Building the Kantorovich potential of five electrons on 13 sites of a honeycomb lattice

A finite lattice model has five electrons, at most one per site. Along two unit vectors at 60°, the sites are A (1,0), B (3,0), C (4,0), D (1,1), E (2,1), F (4,1), G (0,2), H (2,2), J (3,2), K (0,3), L (1,3), M (3,3), P (1,4):

  A   B C
   D E   F
  G   H J
   K L   M
      P

The softened Coulomb pair energy 120/√(r² + 2) is rounded to w = 69, 54, 49, 40, 36, 32, 31, 28, 26 at squared distances r² = 1, 3, 4, 7, 9, 12, 13, 16, 19. The mean occupations are ρ = A 0.15, B 0.15, C 0.15, D 0.25, E 0.25, F 0.3, G 0.4, H 0.45, J 0.95, K 0.95, L 0.45, M 0.3, P 0.25. A plan is a mixture of configurations (lists of occupied sites) with these means, and V is the least mean repulsion of any plan. No quantum state with these occupations has less.

The pair energies are
   B  C  D  E  F  G  H  J  K  L  M  P
A 49 36 69 54 31 54 40 32 40 36 26 28
B    69 54 69 54 40 54 49 36 40 36 32
C       40 54 69 32 49 54 31 36 40 31
D          69 36 69 54 40 54 49 32 36
E             49 54 69 54 49 54 40 40
F                31 54 69 32 40 54 36
G                   49 36 69 54 31 40
H                      69 54 69 54 54
J                         40 54 69 49
K                            69 36 54
L                               49 69
M                                  54

Given any potential u on the sites, call a configuration's repulsion minus its sum of u its net energy. If c is the lowest of the 1287 net energies, averaging gives V ≥ c + Σ u_i ρ_i. Start from the Hartree potential Σ_{j≠i} w_ij ρ_j, rounded: u = A 192, B 223, C 212, D 234, E 255, F 220, G 224, H 266, J 205, K 197, L 256, M 222, P 229. The lowest is CEGMP, with c = 416 − 212 − 255 − 224 − 222 − 229 = −726, so V ≥ −726 + 1112.55 = 386.55.

If every lowest configuration has at most k electrons in a set S, but ρ(S) > k, raising u on S by δ gains δ(ρ(S) − k), until a fuller configuration ties. Each step scans many sets for an S with a large gain. It lists the configurations that are lowest, then one that ties with them soonest and its present net energy.
1. S = JK has ρ = 1.9 but gets none from CEGMP. CDHKM has 1 there, at 444 − 212 − 234 − 266 − 197 − 222 = −687, so δ = 39. Now u = (192, 223, 212, 234, 255, 220, 224, 266, 244, 236, 256, 222, 229), c = −726, V ≥ 460.65.
2. S = GHJKL has ρ = 3.2 but gets at most 2 from CDHKM, CDJKP, CEGMP. CGHLM has 3 there, at 463 − 212 − 224 − 266 − 256 − 222 = −717, so δ = 9. Now u = (192, 223, 212, 234, 255, 220, 233, 275, 253, 245, 265, 222, 229), c = −744, V ≥ 471.45.
3. S = AEFGJK has ρ = 3 but gets at most 2 from CDHKM, CDJKP, CGHLM. ACJKL has 3 there, at 428 − 192 − 212 − 253 − 245 − 265 = −739, so δ = 5. Now u = (197, 223, 212, 234, 260, 225, 238, 275, 258, 250, 265, 222, 229), c = −754, V ≥ 476.45.
4. S = BDEFHJKM has ρ = 3.6 but gets at most 3 from ACJKL, AEJKP, CDJKP, EFGLM. BDJKP has 4 there, at 444 − 223 − 234 − 258 − 250 − 229 = −750, so δ = 4. Now u = (197, 227, 212, 238, 264, 229, 238, 279, 262, 254, 265, 226, 229), c = −766, V ≥ 478.85.
5. S = HJKLMP has ρ = 3.35 but gets at most 3 from AEJKP, BDJKP, CDJKP, DFHKM, DFJKP, EFGKM, EFGLM, EFJKP, EFKLM, EGJKM. AHJKP has 4 there, at 460 − 197 − 279 − 262 − 254 − 229 = −761, so δ = 5. Now u = (197, 227, 212, 238, 264, 229, 238, 284, 267, 259, 270, 231, 234), c = −781, V ≥ 480.6.
6. S = BCFGHJL has ρ = 2.85 but gets at most 2 from AEJKP, AHJKP, BDJKP, CDJKP, DFHKM, DFJKP, EFJKP, EFKLM, EGJKM. BGHJK has 4 there, at 496 − 227 − 238 − 284 − 267 − 259 = −779, so δ = 2/2 = 1. Now u = (197, 228, 213, 238, 264, 230, 239, 285, 268, 259, 271, 231, 234), c = −783, V ≥ 481.45.
7. S = HJLM has ρ = 2.15 but gets at most 2 from AHJKP, BDJKP, BGHJK, BGHKM, BGJKM, BGJKP, BHJKP, CDJKP, DFHKM, DFJKL, DFJKP, EFJKP, EFKLM, EGJKM. AHJKM has 3 there, at 460 − 197 − 285 − 268 − 259 − 231 = −780, so δ = 3. Now u = (197, 228, 213, 238, 264, 230, 239, 288, 271, 259, 274, 234, 234), c = −789, V ≥ 481.9.
8. S = CGLP has ρ = 1.25 but gets at most 1 from AHJKM, AHJKP, BGHJK, BGHKM, BGJKM, BHJKP, DFHKM, DFJKL, EFKLM, EGJKM. BGHJP has 2 there, at 472 − 228 − 239 − 288 − 271 − 234 = −788, so δ = 1. Now u = (197, 228, 214, 238, 264, 230, 240, 288, 271, 259, 275, 234, 235), c = −790, V ≥ 482.15.
9. S = FGHJKLMP has ρ = 4.05 but gets at most 4 from AHJKP, BGHJK, BGHJP, BGHKM, BGJKM, BGJLM, BHJKP, CDJKL, CGHKM, DFJKL, EFKLM, EGJKM. FGHKM has 5 there, at 464 − 230 − 240 − 288 − 259 − 234 = −787, so δ = 3. Now u = (197, 228, 214, 238, 264, 233, 243, 291, 274, 262, 278, 237, 238), c = −802, V ≥ 482.3.
10. S = CEHJL has ρ = 2.25 but gets at most 2 from AHJKP, BGHJK, BGHJP, BGHKM, BGJKM, BGJLM, BHJKP, CGHKM, DFJKL, EFKLM, EGJKM, FGHKM. CGHJK has 3 there, at 483 − 214 − 243 − 291 − 274 − 262 = −801, so δ = 1. Now u = (197, 228, 215, 238, 265, 233, 243, 292, 275, 262, 279, 237, 238), c = −804, V ≥ 482.55.
11. S = GKLP has ρ = 2.05 but gets 2 from AHJKP, BGHJK, BGHJP, BGJLM, BHJKP, CGHJK, CGHKM, DFJKL, EFJKL, EFKLM, EGJKM, EGJLM, EJKLM. BGJKP has 3 there, at 445 − 228 − 243 − 275 − 262 − 238 = −801, so δ = 3. Now u = (197, 228, 215, 238, 265, 233, 246, 292, 275, 265, 282, 237, 241), c = −810, V ≥ 482.7.
12. S = FGHJKLMP has ρ = 4.05 but gets 4 from AHJKP, BGHJK, BGHJP, BGJKP, BGJLM, BHJKP, CGHJK, CGHKM, DFJKL, EFJKL, EFKLM, EGJKM, EGJLM, EJKLM. FGHKM has 5 there, at 464 − 233 − 246 − 292 − 265 − 237 = −809, so δ = 1. Now u = (197, 228, 215, 238, 265, 234, 247, 293, 276, 266, 283, 238, 242), c = −814, V ≥ 482.75.

The lowest configurations can now be mixed into ρ, and such a plan attains the bound:
probability | configuration | repulsion | sum of u
0.25 | DFJKL | 36 + 40 + 54 + 49 + 69 + 32 + 40 + 40 + 54 + 69 = 483 | 1297
0.2 | EJKLM | 54 + 49 + 54 + 40 + 40 + 54 + 69 + 69 + 36 + 49 = 514 | 1328
0.15 | AHJKP | 40 + 32 + 40 + 28 + 69 + 54 + 54 + 40 + 49 + 54 = 460 | 1274
0.15 | CGHJK | 32 + 49 + 54 + 31 + 49 + 36 + 69 + 69 + 54 + 40 = 483 | 1297
0.05 | BGHJK | 40 + 54 + 49 + 36 + 49 + 36 + 69 + 69 + 54 + 40 = 496 | 1310
0.05 | BGHJP | 40 + 54 + 49 + 32 + 49 + 36 + 40 + 69 + 54 + 49 = 472 | 1286
0.05 | BGJKP | 40 + 49 + 36 + 32 + 36 + 69 + 40 + 40 + 49 + 54 = 445 | 1259
0.05 | EGJKM | 54 + 54 + 49 + 40 + 36 + 69 + 31 + 40 + 69 + 36 = 478 | 1292
0.05 | FGHKM | 31 + 54 + 32 + 54 + 49 + 69 + 31 + 54 + 54 + 36 = 464 | 1278
Hence V = 0.25·483 + 0.2·514 + 0.15·460 + 0.15·483 + 0.05·496 + 0.05·472 + 0.05·445 + 0.05·478 + 0.05·464 = 482.75, which is 73.34 below the mean field, Σ_{i<j} w_ij ρ_i ρ_j ≈ 556.09. Relative to that 73.34, the gap was 131% initially, 8.6% after step 3, 1.8% after step 6, 0.61% after step 9 and 0.068% after step 11.

Since c doesn't depend on ρ, the same u is a tangent bound for every other density:
charge moved | tangent bound | exact | an optimal plan
0.1 from B to L | 482.75 + 0.1·55 = 488.25 | 488.7 | 0.25 DFJKL + 0.2 EJKLM + 0.15 AHJKP + 0.15 CGHJK + 0.1 GHJKP + 0.05 BGJKL + 0.05 EGJLM + 0.05 FGHKM
0.15 from J to H | 482.75 + 0.15·17 = 485.3 | 485.9 | 0.15 CGHKM + 0.15 DFJKL + 0.125 BGHJK + 0.125 EFJKL + 0.1 AHJKP + 0.1 DHJKP + 0.075 EJKLM + 0.05 AHJKL + 0.025 BGHLM + 0.025 EGJKP + 0.025 EGJLM + 0.025 FGHKM + 0.025 GHJKP
0.2 from D to A | 482.75 − 0.2·41 = 474.55 | 474.7 | 0.2 AHJKP + 0.15 AFJKL + 0.15 CGHJK + 0.15 EJKLM + 0.05 BGHJK + 0.05 BGJKP + 0.05 BGJLM + 0.05 DFJKL + 0.05 EFJKL + 0.05 EGJKM + 0.05 FGHKM
0.25 from D to L | 482.75 + 0.25·45 = 494 | 495.05 | 0.3 FGJKL + 0.25 EJKLM + 0.15 BHJKP + 0.1 AHJKP + 0.05 AHJKL + 0.05 CGHJK + 0.05 CGHLM + 0.05 CHJKL